The best order of 4 unequal ions in a linear harmonic trap

4 classical particles move on the x axis: 1 of kind A (charge q = 2, trap energy 0.5x²), 1 of kind B (charge q = 3, trap energy 0.5x²), 1 of kind C (charge q = 6, trap energy 0.5x²) and 1 of kind D (charge q = 9, trap energy 0.5x²). A pair at distance r adds qq′/r. Find the order in the ground state, and enclose its energy E₀.

Bounds, including the cost of other orders, are rounded outwards (lower ones down, upper ones up), and the closest rival's energy down and its slack up. Percentages come from the printed bounds.

Clusters first. Write each trap energy as kx²/2. The k total 4, so Lagrange's identity bounds the trap energy below by Σ_pairs kk′r²/8, and each pair can be minimized alone.
pair | number | energy | best r | minimum
AB | 1 | (1/8)r² + 6/r | 2.884 | 3.1201
AC | 1 | (1/8)r² + 12/r | 3.634 | 4.9529
AD | 1 | (1/8)r² + 18/r | 4.16 | 6.4901
BC | 1 | (1/8)r² + 18/r | 4.16 | 6.4901
BD | 1 | (1/8)r² + 27/r | 4.762 | 8.5045
CD | 1 | (1/8)r² + 54/r | 6 | 13.5000
So E₀ ≥ 43.05. The sum of a triple's three such pair energies has the minimum (certified as below) BAC 15.297 (×1), BAD 18.802 (×1), CAD 25.363 (×1), CBD 29.619 (×1). Each pair lies in 2 triples, and dividing the total by 2 gives E₀ ≥ 44.54.

In a fixed order each pair energy is convex in x′ − x, so it lies above its tangent at trial positions, a constant force qq′/r². The particles then decouple. With G the net force on one from the others, minimizing kx²/2 − Gx gives E ≥ E_trial − Σ (kx − G)²/(2k) for that whole order. Take CBAD at −3.76, −0.93, 0.78, 3.91. For each later particle, a row gives the distance, the pair energy and the force on that particle.
C₁ | 2.83, 6.3604, 2.2475 | 4.54, 2.6432, 0.5822 | 7.67, 7.0404, 0.9179
B₂ | 1.71, 3.5088, 2.0519 | 4.84, 5.5785, 1.1526
A₃ | 3.13, 5.7508, 1.8373
particle | G | kx | slack
C₁ | −3.7476 | −3.76 | 7.7×10⁻⁵
B₂ | −0.957 | −0.93 | 0.00036
A₃ | 0.7968 | 0.78 | 0.00014
D₄ | 3.9078 | 3.91 | 2.4×10⁻⁶
The rows' pair energies sum to 16.044 + 9.0873 + 5.7508, and the trap adds 15.4495. The minimum for CBAD is therefore in [46.3310, 46.3316].

trial for CBAD | lower | upper | gap/E₀
equal spacing 2.6 from −3.9, matched to the equilibrium | 41.6 | 47.5 | 13%
equilibrium rounded to 0.1 | 46.299 | 46.340 | 0.088%
equilibrium rounded to 0.01 | 46.33101 | 46.33160 | 0.0013%
equilibrium rounded to 0.001 | 46.3315135 | 46.3315201 | 1.4×10⁻⁵%
Measured from the final upper bound, the cluster bounds leave 7.1% and 3.9%.

The closest rival, CABD, taken at −3.6, −1, 0.7, 4, has the unbalanced forces −0.084, −0.021, −0.13, 0.134, so it can't go below its energy less its slack, 46.442 − 0.022 = 46.42. Certifying all 12 orders (up to reflection) at their equilibria, in interval arithmetic, took 0.02 s.
rank | order | spacings | E, at least
1 | CBAD | 2.82, 1.72, 3.13 | 46.3315188
2 | CABD | 2.61, 1.70, 3.36 | 46.436
3 | BCAD | 2.44, 2.22, 3.17 | 49.84
4 | BACD | 1.84, 2.06, 3.93 | 50.82
5 | ACBD | 2.01, 2.46, 3.37 | 51.31
6 | ABCD | 1.62, 2.32, 3.92 | 52.35
7 | BDAC | 2.77, 2.55, 2.66 | 52.61
8 | BADC | 1.85, 2.41, 3.74 | 53.58
9 | ADBC | 2.29, 2.85, 2.83 | 53.82
10 | ABDC | 1.61, 2.68, 3.72 | 55.21
11 | ADCB | 2.25, 3.46, 2.38 | 57.99
12 | ACDB | 1.95, 3.43, 2.71 | 58.25
The first equilibrium's energy is at most 46.3315189. So 46.3315188 ≤ E₀ ≤ 46.3315189, and the ground state is CBAD. Any inequivalent order costs at least 0.10 more, about 0.22% of E₀.